Bounds on ground-state correlations in the Hubbard model on the tetramerized chain at n = 1/4

Spin-½ electrons move on an infinite one-dimensional lattice with sites A, B, C and D in each cell. Each cell's bonds, with the far end's cell offset in brackets, are of three types:
  α (in tetramers): A–B, C–D, with t = 1
  β (in tetramers): B–C, with t = 1
  γ (between tetramers): D–A(1), with t = 0.3
Each site has two bonds.

  H = −Σ_bonds t T_ij + Σ_sites U d_i,

with T_ij = Σ_σ (c†_iσ c_jσ + h.c.), n_i = n_i↑ + n_i↓ and d_i = n_i↑ n_i↓. Here U = 1. There are n = 1/4 electrons per site, or 1 per cell, and e is the ground-state energy per site. What can be proved about ⟨d(B0)⟩ and ⟨T(D0,A1)⟩ and about other local means, in any ground state averaged over the translations and point symmetries of H? Sites are named by position, so B1 is site B of cell 1.

Bounds and proved ranges are rounded outwards (lower ends down, upper ends up). Percentages and ratios come from the printed numbers.

Averaging also over spin rotations changes none of the means bounded here. The state's expectation values (moments) have the given density, and obey four more kinds of constraint. Minimizing and maximizing a mean over all symmetric moments that do so is a semidefinite program, whose dual certifies the range.

Positivity: ⟨O†O⟩ ≥ 0 for every O on one bond, and for all linear combinations of the following. Operators are taken from windows: those of radius 0 to 4, counted in bonds, around the sites A0 B0 hold 2, 4, 6, 8 and 10 sites. The largest supplies c_i; b_i. That of radius 1 supplies S_i; {n_i, n_i²}; c_i c_i; c†_i c_j; c_i c_j; ñ_i c_j; S_i c_j; c†_i c_j c_j; S_i S_j; c†_i c_j c_k; S_i c_l; ñ_i c_l. Here a pair i, j is a bond; a triple i, j, k is any three connected sites; l is two bonds from i; ñ_i = n_i − 1; b_iσ = (2n_i,−σ − 1)c_iσ; S is the spin. Adjoints and all spin components are included. Positivity is also imposed for all O on the sites A0 B0 C0 and C0 D0 A1. These involve 786 moments and give e ≥ −0.41711.

Energy: a ground state lies below every trial state. Uncorrelated sites, filled at random so as to minimize just the on-site terms, have energy 0. A Hartree–Fock state in a doubled cell (local spins up to 0.16, hardly any net spin) gives e ≤ −0.41092. Matrix-product states of bond dimension 16, 40 and 100 give e ≤ −0.41247, −0.41252 and −0.41253. So the moments' energy is held below −0.41253.

Stationarity: ⟨[H, O]⟩ = 0 for every number-conserving O. A search among O of low degree gave 54 independent equations with no new moments, raising the bound to −0.41704. Of five simple examples, the three most violated without stationarity follow. We write P_ij = c†_i↑ c†_i↓ c_j↓ c_j↑ + h.c., X_ij = Σ_σ (c†_iσ c_jσ + h.c.) n_i,−σ, Y_ij = Σ_σ (c†_iσ c_jσ + h.c.)(n_i,−σ − n_j,−σ)², S_ij = ½ c†_i σ c_j + h.c. (σ being the Pauli matrices) and R_kij = c†_k↑ c†_k↓ (c_i↓ c_j↑ + c_j↓ c_i↑) + h.c.
O = Σ_σ n_i,−σ c†_iσ c_jσ − h.c., with i = C0, j = B0, gives after merging equivalent terms
  4⟨d(B0)⟩ + ⟨X(C0,A0)⟩ − ⟨n(B0) n(C0)⟩ + 4⟨S(B0)·S(C0)⟩ + 2⟨P(B0,C0)⟩ + 0.5⟨Y(B0,C0)⟩ − 0.5⟨n(C0) T(B0,D0)⟩ + 2⟨S(C0)·S(B0,D0)⟩ + ⟨R(C0,B0,D0)⟩ = 0.
From the best trial state's unrounded means these terms are about 0.01900, 0.01861, −0.01447, −0.04212, 0.01834, 0.02298, −0.01017, −0.03176 and 0.01958, with sum −0.00001. Without stationarity, the moments found at the lowest and highest ⟨d(B0)⟩ make it −0.01 and 0.06.
O = Σ_σ n_i,−σ c†_iσ c_jσ − h.c., with i = B1, j = A1, gives after merging equivalent terms
  4⟨d(B1)⟩ − ⟨n(A1) n(B1)⟩ + 4⟨S(A1)·S(B1)⟩ + 2⟨P(A1,B1)⟩ − 0.5⟨X(A1,B1)⟩ + 0.5⟨X(B1,A1)⟩ + 0.5⟨Y(A1,B1)⟩ + 0.3⟨X(B1,D0)⟩ − 0.5⟨n(B1) T(A1,C1)⟩ + 2⟨S(B1)·S(A1,C1)⟩ + ⟨R(B1,A1,C1)⟩ = 0.
From the best trial state's unrounded means these terms are about 0.01900, −0.00894, −0.02524, 0.01098, −0.00539, 0.00888, 0.01426, 0.00879, −0.01017, −0.03176 and 0.01958, with sum −0.00001. Without stationarity, the moments found at the lowest and highest ⟨d(B0)⟩ make it −0.01 and 0.04.
O = Σ_σ c†_iσ c_jσ − h.c., with i = B1, j = A1, gives after merging equivalent terms
  −2⟨n(A1)⟩ + 2⟨n(B1)⟩ − ⟨X(A1,B1)⟩ + ⟨X(B1,A1)⟩ − ⟨T(A1,C1)⟩ + 0.3⟨T(D0,B1)⟩ = 0.
From the best trial state's unrounded means these terms are about −0.31436, 0.68564, −0.01078, 0.01776, −0.45396 and 0.07571, with sum 0.00001. Without stationarity, the moments found at the lowest and highest ⟨d(B0)⟩ make it −0.03 and 0.04.

Stability: the state is a ground state of H − μN for some chemical potential μ, so ⟨O†[H − μN, O]⟩ ≥ 0. This is imposed for linear combinations of one-site operators from the window of radius 1. Since μ is unknown, they have to conserve N. For Hermitian O it is the sum rule ⟨[O, [H, O]]⟩ ≥ 0:
  O = d(B0) gives ⟨X(B0,A0)⟩ + ⟨X(B0,C0)⟩ ≥ 0;
  O = n(B0) gives ⟨T(A0,B0)⟩ + ⟨T(B0,C0)⟩ ≥ 0.

The table has the proved ranges as constraints are added, and then as some are weakened again.
constraints | ⟨d(B0)⟩ | ⟨T(D0,A1)⟩ | seconds
single bonds and energy | 0.0000 to 0.0255 | 0.106 to 0.500 | 0.2
positivity and energy | 0.0000 to 0.0178 | 0.107 to 0.368 | 4
+ stationarity | 0.0000 to 0.0144 | 0.140 to 0.310 | 5
+ stability | 0.0000 to 0.0144 | 0.140 to 0.310 | 5
no energy ceiling | 0.0000 to 0.1448 | −0.365 to 0.731 | 4
no energy ceiling and no stability | 0.0000 to 0.1482 | −0.750 to 0.733 | 4
For ⟨d(B0)⟩, stationarity narrows the range by 19%. With no ceiling it is 10 times as wide. For ⟨T(D0,A1)⟩, stationarity narrows the range by 35%. With no ceiling it is 6.4 times as wide, and there stability cuts 26% of the range.

With all constraints, the proved ranges are these, beside uncertified values.
mean | bonds apart | proved range | best trial state | mean field
⟨n(B0)⟩ | 0 | 0.328 to 0.352 | 0.343 | 0.347
⟨n(A0)⟩ | 0 | 0.148 to 0.172 | 0.157 | 0.153
⟨d(B0)⟩ | 0 | 0.0000 to 0.0144 | 0.0048 | 0.0043
⟨d(A0)⟩ | 0 | 0.0000 to 0.0041 | 0.0017 | 0.0020
⟨T(D0,A1)⟩ | 1 | 0.140 to 0.310 | 0.205 | 0.172
⟨T(B0,C0)⟩ | 1 | 0.647 to 0.702 | 0.683 | 0.692
⟨T(A0,B0)⟩ | 1 | 0.451 to 0.471 | 0.459 | 0.456
⟨S(D0)·S(A1)⟩ | 1 | −0.023 to 0.007 | −0.009 | −0.007
⟨S(A0)·S(B0)⟩ | 1 | −0.017 to 0.002 | −0.006 | −0.004
⟨S(B0)·S(C0)⟩ | 1 | −0.033 to 0.002 | −0.011 | −0.006
⟨n(A0) n(B0)⟩ | 1 | 0.000 to 0.023 | 0.009 | 0.007
⟨n(D0) n(A1)⟩ | 1 | 0.001 to 0.034 | 0.020 | 0.020
⟨n(B0) n(C0)⟩ | 1 | 0.000 to 0.045 | 0.014 | 0.009
⟨n(D0) n(B1)⟩ | 2 | 0.003 to 0.075 | 0.047 | 0.048
⟨P(B0,C0)⟩ | 1 | −0.004 to 0.029 | 0.009 | 0.008
⟨P(A0,B0)⟩ | 1 | −0.002 to 0.015 | 0.005 | 0.006

The sign of the spin correlation is left open for ⟨S(D0)·S(A1)⟩, ⟨S(A0)·S(B0)⟩ and ⟨S(B0)·S(C0)⟩. The ranges prove, for instance, ⟨n(B0)⟩ > ⟨n(A0)⟩, ⟨T(B0,C0)⟩ > ⟨T(D0,A1)⟩, ⟨T(B0,C0)⟩ > ⟨T(A0,B0)⟩ and ⟨T(A0,B0)⟩ > ⟨T(D0,A1)⟩. They exclude none of the mean-field values. The energy itself is known to 1.1% of the 0.41253 gained over the uncorrelated sites: −0.41704 ≤ e ≤ −0.41253.